Quantum free energy of a triple well at T = 1/2

With ħ and Boltzmann's constant 1, H = p²/2 + V on the whole line, and V = x⁶ − 6x⁴ + 9x². Bound F = −T ln Z, where Z = tr e^(−H/T).

Bounds are rounded outwards (lower ones down, upper ones up), and the gaps between them come from the printed numbers, unless stated otherwise.

Take a Gaussian state centred at 0 with variances 2/11 in x and 7/5 in p. By Wick, ⟨x⁶⟩ ≈ 0.09016, ⟨x⁴⟩ ≈ 0.099174 and ⟨x²⟩ ≈ 0.181818, so ⟨H⟩ ≈ 0.70000 + 0.09016 − 0.59504 + 1.63636 ≈ 1.8315. The variances' product is (n + ½)² = 14/55, and that Bose occupation n gives the entropy S = (n + 1)ln(n + 1) − n ln n ≈ 0.0290. Any state has ⟨H⟩ − TS ≥ F (Gibbs–Bogoliubov), so F ≤ 1.8170.

Oscillator states |n⟩ of frequency 3 have ⟨H⟩ = (5/54)n³ − (31/36)n² + (199/54)n + 131/72, whose lowest values are 1.819, 4.736, 6.486, 7.625, 8.708. By Peierls's inequality their Boltzmann factors sum to at most Z, so all those with n ≤ 39 together give F ≤ 1.8180.

From below, V = (3627/40000)x² − 1090827/4000000 + P with P = (x² + 3/100)(x² − 603/200)² ≥ 0. Dropping P lowers every level, and leaves a harmonic well with floor −0.27271 and ω² = 3627/20000. The floor plus T ln(2 sinh(ω/2T)), about −0.27271 − 0.06524, gives F ≥ −0.3380.

Golden–Thompson, tr e^(A+B) ≤ tr e^A e^B, puts F above its classical value: Z ≤ √(T/2π) ∫e^(−V/T). The first factor is 0.2821, and interval arithmetic puts the integral at most 0.86352, so F ≥ 0.7061. Keeping ω²x²/2 with the kinetic energy, for ω = 1/2, Mehler's kernel gives Z ≤ √(ω/(2π sinh(ω/T))) ∫exp((κx² − V)/T) with κ = ω²/2 − Tω tanh(ω/2T) ≈ 0.009471. The first factor is 0.2602, and with κ unrounded the integral is at most 0.8885, so F ≥ 0.7322.

Jensen's inequality for paths about their centroid (Feynman–Hibbs) smears V with variance 1/(12T) = 1/6 into x⁶ − (7/2)x⁴ + (17/4)x² + 77/72. The same formula then bounds Z from below, with an integral of at least 0.081898, so F ≤ 1.8839. Binding paths to their centroid with frequency ω = 3 (Feynman–Kleinert) cuts the variance to v = (T/ω²)(u coth u − 1) ≈ 0.111939, where u = ω/2T, and adds T ln(sinh u/u) − ω²v/2 ≈ 0.0992. The potential is then about x⁶ − 4.321x⁴ + 5.534x² + 0.9021. Unrounded, it gives an integral of at least 0.09845, so F ≤ 1.7919.

Another split, picked for its gap in a larger basis, is V = (27/16)x² − 169/32 + P with P = (x² + 1/2)(x² − 13/4)². Now keep P, and let Π project on the harmonic well's lowest states. The levels of ΠHΠ bound F from above. Replacing P by the smaller PΠ(ΠPΠ)⁻¹ΠP (Bazley–Fox) bounds it from below, and changes only finitely many harmonic levels, so the rest sum exactly. Gaps are relative to the estimated mean energy above V's minimum, Δ ≈ 1.87.
states | F ≥ | F ≤ | gap/Δ | time
2 | −0.735 | 1.873 | 139% | <0.01 s
4 | 1.366 | 1.832 | 25% | <0.01 s
6 | 1.508 | 1.792 | 15% | <0.01 s
8 | 1.654 | 1.745 | 4.9% | <0.01 s
12 | 1.711 | 1.733 | 1.2% | <0.01 s
16 | 1.7189 | 1.7268 | 0.42% | <0.01 s
24 | 1.72145 | 1.72245 | 0.053% | <0.01 s
32 | 1.72175 | 1.72191 | 0.0086% | <0.01 s
48 | 1.721781 | 1.721816 | 0.0019% | <0.01 s
With 16 states the first levels lie in [1.757, 1.760], [3.22, 3.29], [3.59, 3.72], [5.56, 5.65], [7.99, 8.33]. With the first split, 12 states would leave an unrounded gap of 75% of Δ. That split's harmonic bound beats the first row's lower bound.

These are the bounds on F over a range of temperatures, with each simple method's parameters chosen anew.
T | harmonic: F ≥ | classical: F ≥ | Mehler: F ≥ | 48 states | Gaussian: F ≤ | Peierls: F ≤ | Hibbs: F ≤ | Kleinert: F ≤
2 | −2.800 | −0.160 | −0.134 | [0.304, 0.305] | 0.966 | 0.829 | 0.365 | 0.350
1 | −1.047 | 0.672 | 0.700 | [1.419, 1.420] | 1.744 | 1.718 | 1.546 | 1.505
1/2 | −0.338 | 0.706 | 0.732 | [1.721, 1.722] | 1.817 | 1.818 | 1.884 | 1.792
1/4 | −0.075 | 0.530 | 0.556 | [1.756, 1.758] | 1.820 | 1.819 | 2.067 | 1.818
1/8 | 0.013 | 0.353 | 0.382 | [1.757, 1.758] | 1.820 | 1.819 | 2.851 | 1.819